Saturation field of competing exchange on the bilayer star lattice, J = (0.4, 0.4, −1)

Spins 1/2 sit on the infinite bilayer star lattice. Its 2D cell has twelve sites (A1 to A12), and A5(0,−1) is A5 shifted by (0,−1) cells. Each cell's 24 bonds form three symmetry classes:
class 1, J₁ = 0.4: A1–A3, A1–A12, A2–A7, A2–A9, A3–A12, A4–A5, A4–A8, A5–A8, A6–A10, A6–A11, A7–A9, A10–A11 (in a layer, making triangles)
class 2, J₂ = 0.4: A1–A5(0,−1), A2–A6(0,−1), A3–A4, A7–A11(−1,0), A8–A12(1,0), A9–A10 (in a layer, making dimers)
class 3, J₃ = −1: A1–A2, A3–A9, A4–A10, A5–A6, A7–A12, A8–A11 (rungs, making dimers)
H = Σ J Sᵢ·Sⱼ − h Σ Sᶻᵢ counts each bond once, with ħ = 1. Bound h*, the least h at which the fully polarized state is a ground state.

Bounds are rounded outwards (lower ones down, upper ones up), and a tiny safety margin can shift even round values. Gaps come from the printed bounds.

Let p₁, p₂, p₃ average the singlet projector Π = 1/4 − S·S by class, and n average ν = 1/2 − Sᶻ. A cell's energy exceeds the polarized state's by −4.8 p₁ − 2.4 p₂ + 6p₃ + 12hn. Since 0 ≤ Πᵢⱼ ≤ νᵢ + νⱼ, and the antiferromagnetic couplings sum to 1.2 at A1, h* ≤ 1.2.

Give a magnon, or one flipped spin, the amplitudes u = −1, −1, 0, 0, 1, 1, 1, −1, 0, 0, −1, 1 on A1, A2, A3, A4, A5, A6, A7, A8, A9, A10, A11, A12 in every cell. A bond's Π is then (Δu)²/2, and by class Σ(Δu)² is 8 × 1² + 4 × 2² = 24, 4 × 2² = 16 and 0. So h* ≥ (0.4 × 24 + 0.4 × 16)/(2 × 8) = 1.

A search for compact bound states of two, three or four magnons found none that beats one magnon.

Spread the coefficients of −4.8 p₁ − 2.4 p₂ + 6p₃ + 12hn over a cluster to make an operator W, perhaps with added terms whose weights cancel over equivalent places. If W ≥ 0, then summing its symmetry copies shows that no state lies below the polarized one, so h* ≤ h. Here is one of 12 clusters tried with tuned weights, the best trade-off of bound and simplicity in its size range:
I, A1 with its four neighbours: A1, A5(0,−1), A2, A3, A12
The table has the best h at which a search by Newton's method certified each, to 0.001, with the number of free weights in brackets.
cluster | sites | equal weights | tuned weights | added pair terms | added three-site terms | gap relative to 1.000 | seconds
I | 5 | 1.185 | 1.001 (4) | 1.001 (6) | 1.001 (7) | 0.10% | 0.3

At h = 1.01, number the sites of I from 1 to 5 and share out these weights evenly:
Π, class 1, total −4.8: −3.2 over 1–4, 1–5; −1.6 over 4–5
Π, class 2, total −2.4: −2.4 over 1–2
Π, class 3, total 6: 6 over 1–3
ν, total 12.12: 4.8 over 1; 2.4 over 2; 0 over 3; 4.92 over 4, 5
With 1 to 5 flipped spins, W's lowest levels are 0.0083, 0.64, 2.2, 5.7, 12. Interval Cholesky factorization proves W ≥ 0.0083 outside the polarized state, where it vanishes, so h* ≤ 1.01. The table's 1.001 comes from a separate certificate at that h, with the weights tuned to seven decimals.

The best upper bound is the table's entry for I with tuned weights, whose certificate isn't printed. So 1.000 ≤ h* ≤ 1.001. The two sides are only 0.001 apart.